Weighted cluster bounds for the mass-imbalanced Hubbard model on the kagome lattice at n = 1

Spin-½ electrons move on an infinite two-dimensional lattice with sites A, B and C in each cell. Each cell's bonds, with the far end's cell offset in brackets, are A–B, A–C, B–C, B–A(1,0), C–A(0,1), B–C(1,−1). Each site has four bonds.

  H = Σ_bonds [−t↑ T↑_ij − t↓ T↓_ij] + Σ_sites U d_i,

with T↑_ij = c†_i↑ c_j↑ + h.c., T↓_ij = c†_i↓ c_j↓ + h.c., n_i = n_i↑ + n_i↓ and d_i = n_i↑ n_i↓. Here t↑ = 1, t↓ = 0.5 and U = 12. There is n = 1 electron per site, with any magnetization, and e is the ground-state energy per site. How well do clusters of 2 to 8 sites bound e from below?

Bounds are rounded outwards (lower ones down, upper ones up), and levels are rounded down unless marked “about”. Unless stated otherwise, gaps and percentages come from the printed numbers.

Single bonds. Sharing each site's terms equally among its bonds writes H as a sum of two-site operators h.
  6 per cell: h = −T↑_12 − 0.5 T↓_12 + 3(d_1 + d_2). With N = 0 to 4 electrons the lowest levels are 0, −1, 1.5 − 1.5√2 ≥ −0.6214, 2 and 6.
A bond holds N = 2 on average, and that level lies on the levels' lower convex hull, so e ≥ 2 × [−0.6214] = −1.2428.

Upper bounds come from trial states. Uncorrelated sites, filled at random so as to minimize just the on-site terms, have energy 0. A Hartree–Fock state (local spins up to 0.49, a net spin of 0.04 per site) gives e ≤ −0.1506. Separate strips holding 8/9 of the bonds, in matrix-product states of bond dimension 120, give e ≤ −0.1669. A gap is the distance from a lower bound to −0.1669, relative to the energy 0.1669 gained over the uncorrelated sites.

Anderson's clusters. Averaging a ground state over the lattice's symmetries keeps its energy and gives equivalent terms equal means. All sites are equivalent. So if a cluster operator h has the same total coefficient, for each type of term, as one cell of H − μ Σ n_i, then 3e − 3μ = ⟨h⟩, which is at least the lowest level λ of h over all sectors of particle number and Sᶻ. Each bound has its own best μ, and a cluster's means refer to a mixture of the lowest states of h with the right density. The table gives the lower bound on e when each total is shared equally, and when the shares are optimized. Sites are named by position, so B10 is site B of cell (1,0).
row | sites | shape | bonds | largest sector | equal weights | optimized | gap | seconds
(a) | A00 B00 C00 | triangle | 3 | 9 | −0.4074 | −0.4074 | 144% | <0.1
(b) | A00 B00 C00 A01 | triangle, one dangling site | 4 | 36 | −0.4586 | −0.3254 | 95% | 0.3
(c) | A01 B01 C01 C10 A11 | two triangles | 6 | 100 | −0.3392 | −0.2493 | 49% | 0.3
(d) | A01 B01 C01 A02 C10 A11 | two triangles, one dangling site | 7 | 400 | −0.3681 | −0.2430 | 46% | 2
(e) | A01 B01 C01 A10 B10 C10 A11 | three triangles | 9 | 1225 | −0.3127 | −0.2245 | 35% | 4
(f) | A01 B01 C01 A02 B02 C10 A11 C11 | two triangles, 6-ring | 10 | 4900 | −0.3491 | −0.2383 | 43% | 32
(g) | A01 B01 C01 A02 C10 A11 B11 C11 | three triangles, one dangling site | 10 | 4900 | −0.3338 | −0.2224 | 33% | 34
With equal weights (b), (d), (f) and (g) each lose to some smaller cluster. Optimized, (c) with 5 sites beats every equal-weight row.

Number the sites as listed, from 1. Row (b) has bonds 12 13 23 34. Its optimized weights, at μ = 6.35, round to
  h = −0.72 T↓_12 − 1.97(T↓_13 + T↓_23)/2 − 0.31 T↓_34 − 0.77 T↑_12 − 3.78(T↑_13 + T↑_23)/2 − 1.45 T↑_34 + 11.18(d_1 + d_2)/2 + 24.84 d_3 − 0.02 d_4 − 6.33(n_1 + n_2)/2 − 12.74 n_3 + 0.02 n_4.
With 0, 1, 2, … electrons the lowest levels are about 0.00, −13.63, −17.91, −20.029, −20.027, −20.016, −18.19, −15.00, −2.10. The proved minimum gives e ≥ [−20.0292 + 6.35 × 3]/3 = −0.3264. A separate certificate, not shown, has less rounded coefficients, and its own minimum over all particle numbers gives −0.3254.

Row (c) has bonds 12 13 23 24 25 45. Its optimized weights, at μ = 7.12, round to
  h = −2.48(T↓_12 + T↓_23 + T↓_24 + T↓_25)/4 − 0.52(T↓_13 + T↓_45)/2 − 5.32(T↑_12 + T↑_23 + T↑_24 + T↑_25)/4 − 0.68(T↑_13 + T↑_45)/2 + 9.67(d_1 + d_3 + d_4 + d_5)/4 + 26.33 d_2 − 7.47(n_1 + n_3 + n_4 + n_5)/4 − 13.89 n_2.
The levels are about 0.00, −14.47, −17.11, −19.21, −20.90, −22.108, −22.05, −21.49, −20.60, −19.71, −6.72. The proved minimum gives e ≥ [−22.1081 + 7.12 × 3]/3 ≥ −0.2494. A separate certificate with less rounded coefficients gives −0.2493.

Row (d) has bonds 12 13 23 25 26 34 56. Its optimized weights, at μ = 6.06, round to
  h = −0.62 T↓_12 − 0.34 T↓_13 − 0.68 T↓_23 − 1.1(T↓_25 + T↓_26)/2 − 0.04 T↓_34 − 0.22 T↓_56 − 1.21 T↑_12 − 0.47 T↑_13 − 1.43 T↑_23 − 2.37(T↑_25 + T↑_26)/2 − 0.25 T↑_34 − 0.27 T↑_56 + 2.14 d_1 + 24.58 d_2 + 5.38 d_3 + 3.9(d_5 + d_6)/2 − 1.13 n_1 − 12.36 n_2 − 2.69 n_3 − 2(n_5 + n_6)/2.
The levels are about 0.00, −12.94, −15.85, −17.28, −18.34, −18.909, −18.911, −18.909, −18.25, −17.10, −15.88, −13.13, −0.36. The proved minimum gives e ≥ [−18.9106 + 6.06 × 3]/3 ≥ −0.2436. A separate certificate with less rounded coefficients gives −0.2430.

Row (e) has bonds 12 13 23 26 27 45 46 56 67. In its certificate, at μ = 6.46, h is the sum over rows of the coefficient times the average of the operators.
operators | equal share | mean at equal shares (uncertified) | optimized coefficient, rounded
T↑_ij, total −6:
  T↑_12, T↑_23, T↑_46, T↑_56 | 4/9 | 0.16 | −2.65
  T↑_13, T↑_45 | 2/9 | 0.37 | −0.26
  T↑_26 | 1/9 | 0.10 | −1.43
  T↑_27, T↑_67 | 2/9 | 0.30 | −1.66
T↓_ij, total −3:
  T↓_12, T↓_23, T↓_46, T↓_56 | 4/9 | 0.04 | −1.18
  T↓_13, T↓_45 | 2/9 | 0.39 | −0.21
  T↓_26 | 1/9 | −0.08 | −0.68
  T↓_27, T↓_67 | 2/9 | 0.27 | −0.93
d_i, total 36:
  d_1, d_3, d_4, d_5 | 4/7 | 0.02 | 3.59
  d_2, d_6 | 2/7 | 0.04 | 30.44
  d_7 | 1/7 | 0.02 | 1.97
n_i, total −19.38:
  n_1, n_3, n_4, n_5 | 4/7 | 0.99 | −2.52
  n_2, n_6 | 2/7 | 1.03 | −15.65
  n_7 | 1/7 | 0.98 | −1.21
The levels are about 0.00, −9.52, −16.27, −17.49, −18.34, −19.13, −19.65, −20.054, −19.96, −19.70, −19.30, −18.91, −18.06, −11.68, −2.76. The proved minimum gives e ≥ [−20.0540 + 6.46 × 3]/3 ≥ −0.2247. A separate certificate with less rounded coefficients gives −0.2245. Equal weights let ⟨T↓_13⟩ exceed ⟨T↓_26⟩ by 0.47, and the optimum brings both to about 0.13.

Reweighting (e) gains 0.0882, or 60% of its gap at equal weights. By the unrounded bounds of separate runs, reweighting only T↑_ij gives 16% of that gain, only T↓_ij gives 13%, only d_i gives 12% and only n_i gives 9%. Reweighting all but T↑_ij gives 47%, all but T↓_ij gives 82%, all but d_i gives 17% and all but n_i gives 27%.

The gap 0.0576 of (e) splits among the terms of H by the difference of their uncertified means:
term | coefficient per site | mean in the bound | in the best trial state | part of the gap
T↑_ij | −2 | 0.16628 | 0.11811 | 0.0963
T↓_ij | −1 | 0.13453 | 0.09329 | 0.0412
d_i | 12 | 0.02022 | 0.01354 | −0.0802
These approximate parts add up to 0.0573.

Result: −0.2224 ≤ e ≤ −0.1669, a gap of 33%. The lower bound comes from row (g), by a separate certificate that is not shown. The best mean-field energy found, −0.1506, is too high by 0.0163 to 0.0718.